One qubit and two modes with rotating-wave and transverse coupling

With Pauli matrices X, Y, Z and untruncated oscillators a and b, in units of a's quantum,
H = 0.25Z + a†a + 2b†b + [(0.6X − 0.6iY)a† + h.c.] + 0.8X(b + b†).
Bound the ground energy E from below, by sums of squares and by constraints on the ground state's moments.

Bounds are rounded outwards (lower ones down, upper ones up). Gaps and percentages come from the printed numbers, unless stated otherwise.

H is real and commutes with Z(−1)^(a†a + b†b). A Ritz state with up to 8 quanta gives E ≤ −0.96648542, which is S ≈ 0.716 below the uncoupled level at −0.250. Dropping the squares A†A with A = 0.6X − 0.6iY + a and 2A†A with A = 0.4X + b leaves −1.04 − 0.47Z, so E ≥ −1.5100, a gap of 0.76 S.

Any other squares A†A may be dropped too, if what remains acts on the qubit alone. Letting A combine a, a†, b, b† and qubit operators of the same symmetry gives −1.1809, closing 61% of that gap. Further terms in A, the best pair first:
Za and Za†: −0.9895, 96% closed (in their place, the pair with Zb would reach about −1.1015).
Zb and Zb†: −0.9784, 98% closed.

Pruned and rounded, such a certificate is H = R + Σ Qᵢⱼvᵢ†vⱼ, with Q positive semidefinite and given by its lower triangle:
v = (X, iY, a, a†, b, b†, Za, Za†),
Q = [0.745; −0.059, 0.081; 0.241, 0.041, 0.19; 0.164, 0.001, 0.108, 0.071; 0.692, −0.025, −0.035, −0.042, 1.972; 0.108, −0.025, 0.042, 0.035, 0, 0.028; −0.42, 0.196, −0.066, −0.105, −0.035, −0.118, 0.662; 0.22, −0.001, 0.105, 0.066, 0.118, 0.035, −0.108, 0.077].
Expanding reproduces H's terms with oscillators, for example:
Xa: 0.241 + 0.164 + 0.196 − 0.001 = 0.6
iYa: 0.42 + 0.22 − 0.041 + 0.001 = 0.6
Xb: 0.692 + 0.108 = 0.8
a†a: 0.19 + 0.071 + 0.662 + 0.077 = 1
b†b: 1.972 + 0.028 = 2
iYb: 0.025 − 0.025 = 0
a²: 0.108 − 0.108 = 0
ab: 0.042 − 0.042 = 0
b†a: −0.035 + 0.035 = 0
Za²: 0.105 − 0.105 = 0
What remains is R = −1.002, so E ≥ −1.002. This short version closes 93% of the first gap.

Allowing every A that is linear in the oscillators is the same as minimizing ⟨H⟩ over moments of degree 2 with all ⟨A†A⟩ ≥ 0, and gives −0.9784. An eigenstate also has ⟨[H, O]⟩ = 0, which that optimum violates. Of the most violated cases, these four gain most, with shares from unrounded bounds:
[H, Xb] = −0.8 − 2Xb + 0.5iYb + 1.2(Zab − Za†b) has the mean 0.075. Imposed alone, it closes 15% of what is left.
[H, Xa] = −0.6 − 0.6Z − Xa + 0.5iYa + 1.2(Za² − Za†a) has the mean 0.056. Imposed alone, it closes 5.1% of what is left.
[H, iYb] = −0.8Z + 0.5Xb − 2iYb − 1.2(Zab + Za†b) − 1.6(Zb² + Zb†b) has the mean −0.065. Imposed alone, it closes 4.6% of what is left.
[H, iYa] = −0.6 − 0.6Z + 0.5Xa − iYa − 1.2(Za² + Za†a) − 1.6(Zab + Zb†a) has the mean −0.050. Imposed alone, it closes 2.4% of what is left.
A ground state has ⟨O†[H, O]⟩ ≥ 0 as well, since O cannot lower its energy. The cases that limit the fourth moments are
O = a²: ⟨1.2Xa†²a − 1.2iYa†²a + 2a†²a²⟩ ≤ 0.
O = ab: ⟨0.8Xa†b†a + 0.6Xa†b†b − 0.6iYa†b†b + 3a†b†ab⟩ ≤ 0.
O = b²: ⟨1.6Xb†²b + 4b†²b²⟩ ≤ 0.

In the table O runs over the products whose commutator fits the degree, and ⟨Oᵢ†[H, Oⱼ]⟩ is a positive matrix.
constraints | moments | lower bound | gap/S | time
degree 2: squares | 17 | −0.9784 | 0.017 | 10 ms
and [H, O] | 17 | −0.9751 | 0.012 | 10 ms
and O†[H, O] | 17 | −0.9751 | 0.012 | 20 ms
degree 4: squares alone | 75 | −0.9784 | 0.017 | 40 ms
and O†[H, O] for O = a², ab, b² | 75 | −0.96660 | 1.6e-4 | 40 ms
and [H, O] | 75 | −0.966556 | 9.9e-5 | 40 ms
and O†[H, O] | 75 | −0.96648557 | 2.1e-7 | 80 ms
Squares of degree 4 alone gain nothing, as their quartic terms cannot cancel. The solver's residuals are bounded with the ground state's ‖aᵏψ‖ ≤ 1.2ᵏ and ‖bᵏψ‖ ≤ 0.4ᵏ, which follow from taking those powers for O. Maximizing ⟨H⟩ under the last row's constraints gives E ≤ −0.9603 with no trial state.

With ⟨H⟩ held below the Ritz bound, the sixth row encloses these moments of the equal mixture of ground states:
moment | first row's optimum (uncertified) | proved
⟨Z⟩ | 0.172 | [0.1670, 0.1674]
⟨Xa⟩ | −0.542 | [−0.5152, −0.5149]
⟨iYa⟩ | −0.400 | [−0.3989, −0.3986]
⟨Xb⟩ | −0.329 | [−0.3115, −0.3113]
⟨a²⟩ | 0.085 | [0.0696, 0.0699]
⟨a†a⟩ | 0.413 | [0.3823, 0.3826]
⟨b†b⟩ | 0.111 | [0.1019, 0.1021]